Choosing moments to bound the energy of a C₈H₈ hydrocarbon with one pentagon in the Pariser–Parr–Pople model

The molecule is C₈H₈, with the SMILES C=CC1=CC(=C)C=C1. Its eight carbons, numbered in that order, have one π orbital each, and the eight bonds are 1–2–3–4–5–6, 7–8, 3–8 and 5–7. The Hamiltonian is H = −t Σ hᵢⱼ + U Σ nᵢ↑nᵢ↓ + Σ Vᵢⱼ(nᵢ − 1)(nⱼ − 1), where hᵢⱼ = Σσ (c†ᵢσ cⱼσ + h.c.) hops along a bond. Here t = 2.4 eV and U = 8 eV. The geometry is idealized as flat, with bonds of 1.4 Å, regular rings, radial bonds from the rings and 120° angles in the chains; 1–2–3–4 is trans. The last sum has each pair of atoms once. At r Å apart, Vᵢⱼ is the screened form U/(2√(1 + 0.6117r²)) rounded to 0.01 eV, which at the shortest distances gives 2.70 eV at 1.40 Å, 1.97 eV at 2.265 Å and 1.87 eV at 2.42 Å.

E₀ is the lowest energy of this finite lattice model with eight π electrons. Which of nine families of constraints raise a lower bound on it most cheaply?

Bounds are rounded outwards (lower ones down, upper ones up). Unless stated otherwise, gaps and percentages come from the printed numbers.

The Hückel levels are −5.339, −3.416, −1.934, −1.203, 0.565, 2.215, 4.384 and 4.728 eV, so eight free electrons close a shell below a gap of 1.768 eV, at a total of −23.78 eV. With the interaction, the best determinant found, which breaks spin symmetry with |n↑ − n↓| up to 0.60, gives E₀ ≤ −12.985 eV, and a Lanczos vector of spin 0 over 4900 determinants gives E₀ ≤ −14.833 eV. Their difference, 1.848 eV, serves as the correlation energy.

A ground state makes the matrix ⟨A†B⟩ positive semidefinite for A, B in any list of operators, and has ⟨A†(Σnᵢ − 8)⟩ = 0, so the least ⟨H⟩ under these conditions is a lower bound. The first list has 1, cᵢσ, nᵢ, nᵢ↑nᵢ↓, cᵢ↑cᵢ↓, the spins Sᵢ and their adjoints. Averaging over spin rotations leaves 212 unknown moments, and the bound is −23.457 eV. No state has the optimal moments found. They make atom 5 empty, single and double with probabilities p₀ = 0.000, p₁ = 1.000 and p₂ = 0.000, for which Cauchy–Schwarz limits √(⟨h₄₅⟩² + ⟨h₅₆⟩² + ⟨h₅₇⟩²) to √(8p₁)(√p₀ + √p₂) = 0.00, yet they have √(0.837² + 1.632² + 0.744²) = 1.98.

At atom 3 the equations of motion are
  [c₃↑, H] = −2.4c₂↑ − 2.4c₄↑ − 2.4c₈↑ + 8n₃↓c₃↑ + φc₃↑,
  [n₃↓c₃↑, H] = 8n₃↓c₃↑ + φn₃↓c₃↑ − 2.4(n₃↓c₂↑ − S⁻₃c₂↓ + c†₂↓c₃↑c₃↓) − 2.4(n₃↓c₄↑ − S⁻₃c₄↓ + c†₄↓c₃↑c₃↓) − 2.4(n₃↓c₈↑ − S⁻₃c₈↓ + c†₈↓c₃↑c₃↓),
where φ = 2.7(n₂ − 1) + 2.7(n₄ − 1) + 2.7(n₈ − 1) + 1.97(n₅ − 1) + … is the potential of the other atoms.
They suggest some of these nine candidates, each taken together with adjoints, spin-rotated images and i ↔ j:
- Hubbard operators: nᵢ↓cᵢ↑ on the 8 atoms
- bond hops: c†ᵢσ cⱼσ′ on the 8 bonds
- spin-dressed electrons: Sᶻᵢcⱼ↑ + S⁻ᵢcⱼ↓ on the 8 bonds
- pair-dressed holes: c†ⱼ↓cᵢ↑cᵢ↓ on the 8 bonds
- exchange operators: Sᵢ·Sⱼ on the 8 bonds
- spin-dressed Hubbard operators: Sᶻᵢ(nⱼ↓ − ½)cⱼ↑ + S⁻ᵢ(nⱼ↑ − ½)cⱼ↓ on the 8 bonds
- distant spin dressings: Sᶻᵢcₖ↑ + S⁻ᵢcₖ↓ on the 10 pairs i, k two bonds apart
- distant charge dressings: nᵢcₖ↑ on the 10 pairs i, k two bonds apart
- two-site density matrices: ρ ⪰ 0 on the 8 bonds

Each round tries every candidate left. The table gives the share of the remaining gap that it closes, and in brackets the moments that it adds. Of those that close at least 2% and a third of the round's largest share, the best per added moment is kept. A row ends when its family is kept. We stop after six rounds. Figures for sets whose bounds aren't printed use unrounded values.

candidate | round 1 | round 2 | round 3 | round 4 | round 5 | round 6
Hubbard operators | 80% (84) | 68% (60)
bond hops | 78% (262) | 66% (246) | 30% (246) | 41% (216)
spin-dressed electrons | 0% (222) | 41% (198) | 43% (294)
pair-dressed holes | 50% (204) | 20% (188) | 8% (284) | 7% (438) | 14% (418) | 15% (576)
exchange operators | 0% (124) | 0% (124) | 0% (124) | 0% (124) | 0.2% (160) | 1% (125)
spin-dressed Hubbard operators | 0% (262) | 12% (238) | 21% (294) | 24% (398) | 20% (398) | 19% (617)
distant spin dressings | 0% (312) | 11% (312) | 27% (390) | 26% (578) | 32% (536)
distant charge dressings | 7% (308) | 5% (308) | 19% (386) | 22% (623) | 15% (581) | 18% (725)
two-site density matrices | 38% (24)

round | added | moments | largest block | seconds for the kept set | E₀ ≥ | gap/correlation energy
1 | two-site density matrices | 236 | 16 | 0.2 | −20.145 | 287%
2 | Hubbard operators | 296 | 16 | 0.2 | −16.531 | 92%
3 | spin-dressed electrons | 590 | 32 | 0.5 | −15.798 | 52%
4 | bond hops | 806 | 32 | 0.8 | −15.407 | 31%
5 | distant spin dressings | 1342 | 52 | 2.5 | −15.221 | 21%
6 | spin-dressed Hubbard operators | 1959 | 68 | 5.6 | −15.146 | 17%

The spin-dressed electrons work together with the two-site density matrices: they raise the bound by under 0.001 eV in round 1, but by 2.194 eV in round 2. Once the Hubbard operators are in, the gain from bond hops falls from 3.484 eV to 0.505 eV. Leaving one family out of the final set multiplies its gap by 1.23 (two-site density matrices), 2.8 (Hubbard operators), 1.76 (spin-dressed electrons), 1.92 (bond hops), 1.47 (distant spin dressings) and 1.24 (spin-dressed Hubbard operators).

Here are some uncertified moments of the optima found, beside the trial state's. Some spin correlations are left out.

moment | round 1 | round 2 | round 6 | trial state
⟨n₁⟩ | 1.005 | 1.000 | 1.003 | 1.001
⟨n₂⟩ | 0.993 | 0.992 | 0.996 | 0.996
⟨n₃⟩ | 0.999 | 1.004 | 1.010 | 1.008
⟨n₄⟩ | 1.010 | 1.007 | 1.036 | 1.045
⟨n₅⟩ | 1.016 | 1.002 | 0.982 | 0.977
⟨n₁↑n₁↓⟩ | 0.077 | 0.110 | 0.128 | 0.129
⟨n₂↑n₂↓⟩ | 0.072 | 0.145 | 0.154 | 0.153
⟨n₃↑n₃↓⟩ | 0.054 | 0.156 | 0.181 | 0.179
⟨n₄↑n₄↓⟩ | 0.055 | 0.116 | 0.169 | 0.178
⟨n₅↑n₅↓⟩ | 0.075 | 0.164 | 0.168 | 0.163
⟨h₁₂⟩ | 1.424 | 1.538 | 1.564 | 1.599
⟨h₂₃⟩ | 1.222 | 0.910 | 0.830 | 0.773
⟨h₃₄⟩ | 1.148 | 1.133 | 1.314 | 1.395
⟨h₃₈⟩ | 0.931 | 0.970 | 0.800 | 0.723
⟨h₄₅⟩ | 0.995 | 0.950 | 0.832 | 0.752
⟨S₁·S₂⟩ | – | – | −0.446 | −0.463
⟨S₂·S₃⟩ | – | – | −0.129 | −0.108
⟨S₃·S₄⟩ | – | – | −0.321 | −0.339
⟨S₃·S₈⟩ | – | – | −0.112 | −0.078

The mean occupations per one-electron orbital, each rounded on its own, are:

level | round 1 | round 2 | round 6 | trial state
−5.339 | 1.991 | 1.973 | 1.956 | 1.948
−3.416 | 1.975 | 1.932 | 1.905 | 1.888
−1.934 | 1.893 | 1.798 | 1.827 | 1.836
−1.203 | 1.857 | 1.576 | 1.756 | 1.814
0.565 | 0.198 | 0.538 | 0.319 | 0.254
2.215 | 0.039 | 0.122 | 0.123 | 0.128
4.384 | 0.027 | 0.033 | 0.059 | 0.070
4.728 | 0.018 | 0.028 | 0.055 | 0.062

With the multipliers checked in interval arithmetic, the families kept give −15.146 ≤ E₀ ≤ −14.833 eV. For the plain Hubbard model on the same graph, in units of t, here is the bracket with the first list and Hubbard operators, and the share of it that one more family closes.

model | Hubbard, U = 1t | Hubbard, U = 2t | Hubbard, U = 4t
E₀ ≤ | −8.047 | −6.536 | −4.459
E₀ ≥ | −8.181 | −6.948 | −5.256
bond hops | 0.3% | 2% | 2%
spin-dressed electrons | 62% | 62% | 60%
pair-dressed holes | 16% | 10% | 7%
exchange operators | 0% | 0% | 0%
spin-dressed Hubbard operators | 18% | 19% | 28%
distant spin dressings | 46% | 39% | 30%
distant charge dressings | 17% | 10% | 4%
two-site density matrices | 0% | <0.1% | 0%